Temple's bound with a proved gap for a 12-site piece of the triangular lattice in the Hubbard model

The sites, with one orbital each, lie on a triangular grid:

 1   2   3   4
   5   6   7   8   9
10  11          12

The 20 nearest-neighbour bonds are 1–2–3–4, 5–6–7–8–9, 10–11, 1–5, 2–5, 2–6, 3–6, 3–7, 4–7, 4–8, 5–10, 5–11, 6–11, 8–12 and 9–12. The Hamiltonian is H = −t Σ hᵢⱼ + U Σ nᵢ↑nᵢ↓, where hᵢⱼ = Σσ (c†ᵢσ cⱼσ + h.c.) hops along a bond. Here t = −1 and U = 1.5, so energies are in units of |t|.

With five electrons and total spin 1/2, this finite lattice model has 8,580 multiplets, with energies E₀ ≤ E₁ ≤ …. We bound E₀ from both sides, using only products of the Hamiltonian with vectors.

Bounds are rounded outwards: lower ones (including Temple's ρ) down, and upper ones (the mean energies) up. Differences and percentages come from the printed numbers.

Temple's inequality says that a state with mean energy m and variance σ² gives E₀ ≥ m − σ²/(ρ − m), provided that m < ρ ≤ E₁. It follows from ⟨(H − E₀)(H − ρ)⟩ ≥ 0. A Ritz value for E₁ is an upper bound, so it can't serve as ρ. But the repulsion is positive, so no level Eⱼ falls as U grows, and at U = 0 all are known. The one-electron levels are −2.1139, −2.0234, −1.5148, −1.2315, −1 (twice), −0.4921, 0.2211, 1.0208, 1.6682, 2.6808 and 3.7846. Listing their occupations from the lowest up, the free doublets begin:

level | occupations | energy
E₀ | 221 | −9.7894
E₁ | 2201 | −9.5061
E₂ | 212 | −9.2808
E₃–E₄ | 22001, 220001 | −9.2746
E₅ | 122 | −9.1903
E₆–E₇ | 2111 | −8.9975
E₈–E₉ | 1211 | −8.9070
E₁₀ | 2200001 | −8.7667

The free E₁ gives ρ = −9.507, but at U = 1.5 the best trial state has m = −9.0461784, which is above it. So start from E₁₀ ≥ −8.767 and raise U in steps, with the start and the steps planned from the numerical low spectrum up to the final U. Eⱼ ≥ x means that at most j levels lie below x, so finding i of them in a window under x leaves at most j − i below the window, there and at all larger U. Residuals verify each value to 10⁻⁴ (0.4 s in all, without the planning).

U | known | eigenvalues found below that | conclusion
0.2 | E₁₀ ≥ −8.767 | −8.7779, −8.7865, −8.8645, −8.8759 | E₆ ≥ −8.876
0.45 | E₆ ≥ −8.876 | −8.8988 | E₅ ≥ −8.899
0.6 | E₅ ≥ −8.899 | −8.9135, −8.9482 | E₃ ≥ −8.949
0.75 | E₃ ≥ −8.949 | −8.9555 | E₂ ≥ −8.956
1.05 | E₂ ≥ −8.956 | −8.9613 | E₁ ≥ −8.962

So ρ = −8.962 is valid at U = 1.5, whereas such a chain from E₆ or E₈ is estimated to end near −9.17 or −9.07. The trial states are Lanczos vectors grown from the free ground doublet, which has Σ⟨nᵢ↑nᵢ↓⟩ = 0.006 + 0.067 + 0.089 + 0.037 + 0.108 + 0.168 + 0.054 + 0.083 + 2×0.001 + 0.012 + 0.020 = 0.646, and so m ≈ −9.7894 + 1.5×0.646. The tridiagonal matrix begins with −8.82, −2.94, −1.30, −0.04, 3.26 on its diagonal and 0.95, 3.21, 3.87, 5.14 beside it. Lehmann's bound is Temple's for the vector of the same Krylov space that makes it highest. Widths are shares of the 0.226 that m gains in all.

Lanczos steps | m ≥ E₀ | σ² | ρ − m | Temple | width | Lehmann | width
0 | −8.820 | 0.900 | −0.142 | no bound | – | no bound | –
1 | −8.969974 | 0.249 | 0.007974 | −40.2 | 13819% | −38.8 | 13199%
2 | −9.0107 | 0.0993 | 0.0487 | −11.05 | 902% | −10.50 | 659%
3 | −9.0258 | 0.0603 | 0.0638 | −9.98 | 422% | −9.56 | 236%
4 | −9.033 | 0.0301 | 0.071 | −9.46 | 189% | −9.26 | 100%
6 | −9.0400 | 0.0118 | 0.0780 | −9.20 | 71% | −9.104 | 28%
8 | −9.043 | 0.00596 | 0.081 | −9.117 | 33% | −9.068 | 11%
10 | −9.044 | 0.00300 | 0.082 | −9.081 | 16% | −9.056 | 5.3%
12 | −9.0454 | 0.00146 | 0.0834 | −9.063 | 7.8% | −9.0505 | 2.3%
15 | −9.0459 | 0.000588 | 0.0839 | −9.0530 | 3.1% | −9.0477 | 0.80%
20 | −9.04614 | 0.000094 | 0.08414 | −9.0473 | 0.51% | −9.04647 | 0.15%
25 | −9.0461784 | 0.0000068 | 0.0841784 | −9.046260 | 0.036% | −9.046212 | 0.015%

Taking E₀ ≈ −9.0461784, after six steps the upper bound is off by 0.0062 and Temple's by 0.15. The inequality allows the admixed states to sit at ρ, 0.0842 above E₀, while their typical excitation energy σ²/(m − E₀) is 0.0118/0.0062 ≈ 1.9. The numerical E₁ ≈ −8.788 in place of ρ would narrow Temple's last bracket by a factor of 3.07. Temple's last bound is −9.046260, and Lehmann's best gives −9.046212 ≤ E₀ ≤ −9.0461784. This doublet is nondegenerate, with the next at least 0.0841784 higher.